The mixture A₅B₅C in a one-dimensional trap, with contact forces

Five bosons A of mass 2, five bosons B of mass 1 and one particle C of mass 4 move in ℝ, each with p²/2m + ½mx² (ħ = ω = 1). A pair at distance r has V = 0.2δ(r) for AA, V = 0.4δ(r) for AB, V = 0.1δ(r) for AC, V = 0.1δ(r) for BB and V = −0.2δ(r) for BC. E is the ground-state energy.

Bounds, including those on the pairs' levels, are rounded outwards (lower ones down, upper ones up). The gap and percentages come from the printed numbers.

The total mass is 10 + 5 + 4 = 19. Post's identity makes H − 1/2 a sum of pair terms ½wp² + ½kr² + V, with k = mm′/19 and w = (m + m′)²/(19mm′). For gδ(r) the lowest level is η√(wk), where 2Γ(¾ − η/2)/Γ(¼ − η/2) = −γ and γ = g/(w³k)^¼.
pair | number | k | w | √(wk) | γ | η | level ≥
AA | 10 | 4/19 | 4/19 | 0.21053 | 0.9500 | 0.87934 | 0.1851
AB | 25 | 2/19 | 9/38 | 0.15789 | 2.06846 | 1.09307 | 0.1725
AC | 5 | 8/19 | 9/38 | 0.3158 | 0.3657 | 0.6794 | 0.2145
BB | 10 | 1/19 | 4/19 | 0.10526 | 0.67175 | 0.79504 | 0.0836
BC | 5 | 4/19 | 25/76 | 0.2632 | −0.6798 | −0.0036 | −0.0010
So E ≥ 0.5 + 10 × 0.1851 + 25 × 0.1725 + 5 × 0.2145 + 10 × 0.0836 − 5 × 0.0010 = 8.5670.

The internal kinetic energy of A₅ and B₅ can be reshared, since any normalized mix of pᵢ − P/N, pⱼ − P′/N′ and two species' relative momentum is conjugate to r, with P and P′ their total momenta. A share s from N bosons of total mass M gives like pairs w = 4s/M, and n unlike pairs √w = Σ√(s(N − 1)²/Mn) + √((M + M′)²/19MM′n). A gives 0.47 (was 10/19) to AA, 0.39 (was 5/19) to AB and 0.14 (was 4/19) to AC; B gives 0.52 (was 10/19) to AB, 0.15 (was 5/19) to BB and 0.33 (was 4/19) to BC (50 ms to optimize).
pair | w, rounded down | √(wk) | γ | η | level ≥
AA | 0.47 × 2/5 ≥ 0.18800 | 0.1989 | 1.034 | 0.9016 | 0.1793
AB | [√(0.39 × 8/125) + √(0.52 × 16/125) + √(9/950)]² ≥ 0.26348 | 0.1665 | 1.9095 | 1.0712 | 0.1783
AC | [√(0.14 × 8/25) + √(49/950)]² ≥ 0.19251 | 0.2847 | 0.4271 | 0.7049 | 0.2006
BB | 0.15 × 4/5 ≥ 0.12000 | 0.07947 | 1.024 | 0.8990 | 0.0714
BC | [√(0.33 × 16/25) + √(81/1900)]² ≥ 0.44360 | 0.3056 | −0.5432 | 0.1192 | 0.0364
Now E ≥ 0.5 + 10 × 0.1793 + 25 × 0.1783 + 5 × 0.2006 + 10 × 0.0714 + 5 × 0.0364 = 8.6495.

From above take exp(−½Σar²), with a = 0.15 for AA, 0.027 for AB, 0.35 for AC, 0.049 for BB and 0.28 for BC. A pair has ⟨r²⟩ = (1/2)R and ⟨δ⟩ = 1/√(πR), where R is its resistance in a network of conductances a. Modes within A have stiffness 5 × 0.15 + 5 × 0.027 + 1 × 0.35 = 1.235 and within B have stiffness 5 × 0.027 + 5 × 0.049 + 1 × 0.28 = 0.66. Energies are rounded up.
pair | R | (1/4)a(1/m + 1/m′) | (1/4)kR | ⟨V⟩ | all such pairs
AA | 2/1.235 ≈ 1.619 | 0.0375 | 0.0853 | 0.0887 | 2.1150
AB | (4/5)/1.235 + (4/5)/0.66 + 1/1.453 ≈ 2.548 | 0.0102 | 0.0671 | 0.1414 | 5.4675
AC | (4/5)/1.235 + 1/2.2054 ≈ 1.1012 | 0.0657 | 0.1160 | 0.0538 | 1.1775
BB | 2/0.66 ≈ 3.030 | 0.0245 | 0.0399 | 0.0325 | 0.9690
BC | (4/5)/0.66 + 1/1.887 ≈ 1.742 | 0.0875 | 0.0917 | −0.0854 | 0.4690
With the centre of mass, E ≤ 10.6980.

So 8.6495 ≤ E ≤ 10.6980. The gap 2.0485 is 38% of the trial state's Σ|⟨V⟩| = 5.44, and resharing closed 4% of Post's. Gaussians of the unrounded widths overshoot the reshared levels by totals of 0.2372 for AA, 1.4013 for AB, 0.0645 for AC, 0.1090 for BB and 0.1678 for BC, leaving 0.0687 for the trial state's extra kinetic energy and rounding. Repulsion wins, as E is above the free 5.5.

Changing only AB gives:
V for AB | A's share to AB | Post | reshared | upper
−0.4δ(r) | 0.797 | −3.976 | −1.211 | 1.637
0.2δ(r) | 0.29 | 7.812 | 7.886 | 8.828
0.8δ(r) | 0.51 | 9.227 | 9.426 | 13.924